Traces of powers of H for a compass model in a field on an open chain of three sites

Each site has a spin ½ with Pauli matrices X, Y, Z, and a string is a product of these. From symmetries and four moments of the spectrum, bound the lowest eigenvalue E₀ of
  (a) H = 4X₁X₂ + 4Z₂Z₃ − 2Z₁ − Z₂ − 2Z₃
  (b) H = 3X₁X₂ + 3Z₂Z₃ − X₁ − 2X₂ − X₃
  (c) H = −Z₁Z₂ − X₂X₃ − 2X₁ − X₂ − 2X₃

Bounds are rounded outwards (lower ones down, upper ones up). Percentages come from the rounded numbers as printed.

(a) Let τ be the trace divided by 8, which picks out the constant term. Then τ(H) = 0 and τ(H²) = 16 + 16 + 4 + 1 + 4 = 41. The commuting pairs give
  2(4X₁X₂)(−2Z₃) = −16X₁X₂Z₃
  2(4Z₂Z₃)(−2Z₁) = −16Z₁Z₂Z₃
  2(4Z₂Z₃)(−Z₂) = −8Z₃
  2(4Z₂Z₃)(−2Z₃) = −16Z₂
  2(−2Z₁)(−Z₂) = 4Z₁Z₂
  2(−2Z₁)(−2Z₃) = 8Z₁Z₃
  2(−Z₂)(−2Z₃) = 4Z₂Z₃
so H² = 41 − 16X₁X₂Z₃ − 16Z₁Z₂Z₃ − 8Z₃ − 16Z₂ + 4Z₁Z₂ + 8Z₁Z₃ + 4Z₂Z₃. Pairing equal strings, τ(H³) = 4·4 + 16 − 2·(−8) = 48 and τ(H⁴) = 41² + 16² + 16² + 8² + 16² + 4² + 8² + 4² = 2609.

By Samuelson's inequality, a value taken by a fraction w of a list is within √(variance·(1/w − 1)) of its mean. With w = 1/8, E₀ ≥ −√(41·7) = −√287 ≥ −16.9411.

The same inequality holds for the spectrum of (H − 2)². For (H − a)², the mean is τ(H²) + a² and the variance is τ(H⁴) − τ(H²)² − 4aτ(H³) + 4a²τ(H²). Here the mean is 41 + 4 = 45 and the variance is 2609 − 1681 − 384 + 656 = 1200. So (E₀ − 2)² ≤ 45 + √(1200·7) = 45 + 20√21, and E₀ ≥ −9.6899.

The best mixed state proportional to (H − b)² has as its energy the lower root of τ(H²)x² − τ(H³)x − τ(H²)². From 41x² − 48x − 1681 = 0, E₀ ≤ −5.8444. To do better, take the state (unnormalized, with Z = 1 on ↑):
  3|↑↓↑⟩ − |↓↑↑⟩ on sites 1, 2 and 3, with ⟨Z₁⟩ = 4/5, ⟨Z₂⟩ = ⟨Z₂Z₃⟩ = −4/5, ⟨Z₃⟩ = 1, ⟨X₁X₂⟩ = −3/5
This gives ⟨H⟩ = 4·(−3/5) + 4·(−4/5) − 2·(4/5) + 4/5 − 2 = −42/5 = −8.4.

Hence −9.6899 ≤ E₀ ≤ −8.4, a gap of 15% of the trial energy's depth below the spectrum's mean (at 0). Numerically (uncertified) E₀ ≈ −8.4031, so the lower bound has over 99% of the slack.

(b) Here τ(H²) = 9 + 9 + 1 + 4 + 1 = 24. The commuting pairs give
  2(3X₁X₂)(−X₁) = −6X₂
  2(3X₁X₂)(−2X₂) = −12X₁
  2(3X₁X₂)(−X₃) = −6X₁X₂X₃
  2(3Z₂Z₃)(−X₁) = −6X₁Z₂Z₃
  2(−X₁)(−2X₂) = 4X₁X₂
  2(−X₁)(−X₃) = 2X₁X₃
  2(−2X₂)(−X₃) = 4X₂X₃
so H² = 24 − 6X₂ − 12X₁ − 6X₁X₂X₃ − 6X₁Z₂Z₃ + 4X₁X₂ + 2X₁X₃ + 4X₂X₃. Pairing equal strings, τ(H³) = 3·4 + 12 − 2·(−6) = 36 and τ(H⁴) = 24² + 6² + 12² + 6² + 6² + 4² + 2² + 4² = 864.

With w = 1/8, E₀ ≥ −√(24·7) = −2√42 ≥ −12.9615.

The same inequality holds for the spectrum of (H − 3/2)². Here the mean is 24 + 9/4 = 105/4 and the variance is 864 − 576 − 216 + 216 = 288. So (E₀ − 3/2)² ≤ 105/4 + √(288·7) = 105/4 + 12√14, and E₀ ≥ −6.9351.

From 24x² − 36x − 576 = 0, E₀ ≤ −4.2060. To do better, take these blocks side by side:
  |↑⟩ − |↓⟩ on site 1, with ⟨X₁⟩ = −1
  3|↑↑⟩ + 5|↑↓⟩ + 5|↓↑⟩ + 3|↓↓⟩ on sites 2 and 3, with ⟨X₂⟩ = ⟨X₃⟩ = 15/17, ⟨Z₂Z₃⟩ = −8/17
A term's mean is the product of its parts' means in the blocks. This gives ⟨H⟩ = 3·(−1)·(15/17) + 3·(−8/17) + 1 − 2·(15/17) − 15/17 = −97/17 ≤ −5.7058.

Hence −6.9351 ≤ E₀ ≤ −5.7058, a gap of 22% of the trial energy's depth below the spectrum's mean (at 0). Numerically E₀ ≈ −5.7082, so the lower bound has over 99% of the slack.

(c) Here τ(H²) = 1 + 1 + 4 + 1 + 4 = 11. The commuting pairs give
  2(−Z₁Z₂)(−2X₃) = 4Z₁Z₂X₃
  2(−X₂X₃)(−2X₁) = 4X₁X₂X₃
  2(−X₂X₃)(−X₂) = 2X₃
  2(−X₂X₃)(−2X₃) = 4X₂
  2(−2X₁)(−X₂) = 4X₁X₂
  2(−2X₁)(−2X₃) = 8X₁X₃
  2(−X₂)(−2X₃) = 4X₂X₃
so H² = 11 + 4Z₁Z₂X₃ + 4X₁X₂X₃ + 2X₃ + 4X₂ + 4X₁X₂ + 8X₁X₃ + 4X₂X₃. Pairing equal strings, τ(H³) = −4 − 4 − 2·2 = −12 and τ(H⁴) = 11² + 4² + 4² + 2² + 4² + 4² + 8² + 4² = 269.

With w = 1/8, E₀ ≥ −√(11·7) = −√77 ≥ −8.7750.

The same inequality holds for the spectrum of (H − 3/2)². Here the mean is 11 + 9/4 = 53/4 and the variance is 269 − 121 + 72 + 99 = 319. So (E₀ − 3/2)² ≤ 53/4 + √(319·7) = 53/4 + √2233, and E₀ ≥ −6.2785.

From 11x² + 12x − 121 = 0, E₀ ≤ −3.9066. To do better, take these blocks side by side:
  4|↑↑⟩ + 3|↑↓⟩ + 3|↓↑⟩ + 4|↓↓⟩ on sites 1 and 2, with ⟨X₁⟩ = ⟨X₂⟩ = 24/25, ⟨Z₁Z₂⟩ = 7/25
  |↑⟩ + |↓⟩ on site 3, with ⟨X₃⟩ = 1
This gives ⟨H⟩ = −7/25 − 24/25 − 2·(24/25) − 24/25 − 2 = −6.12.

Hence −6.2785 ≤ E₀ ≤ −6.12, a gap of 2.6% of the trial energy's depth below the spectrum's mean (at 0). Numerically E₀ ≈ −6.1231, so the lower bound has 98% of the slack.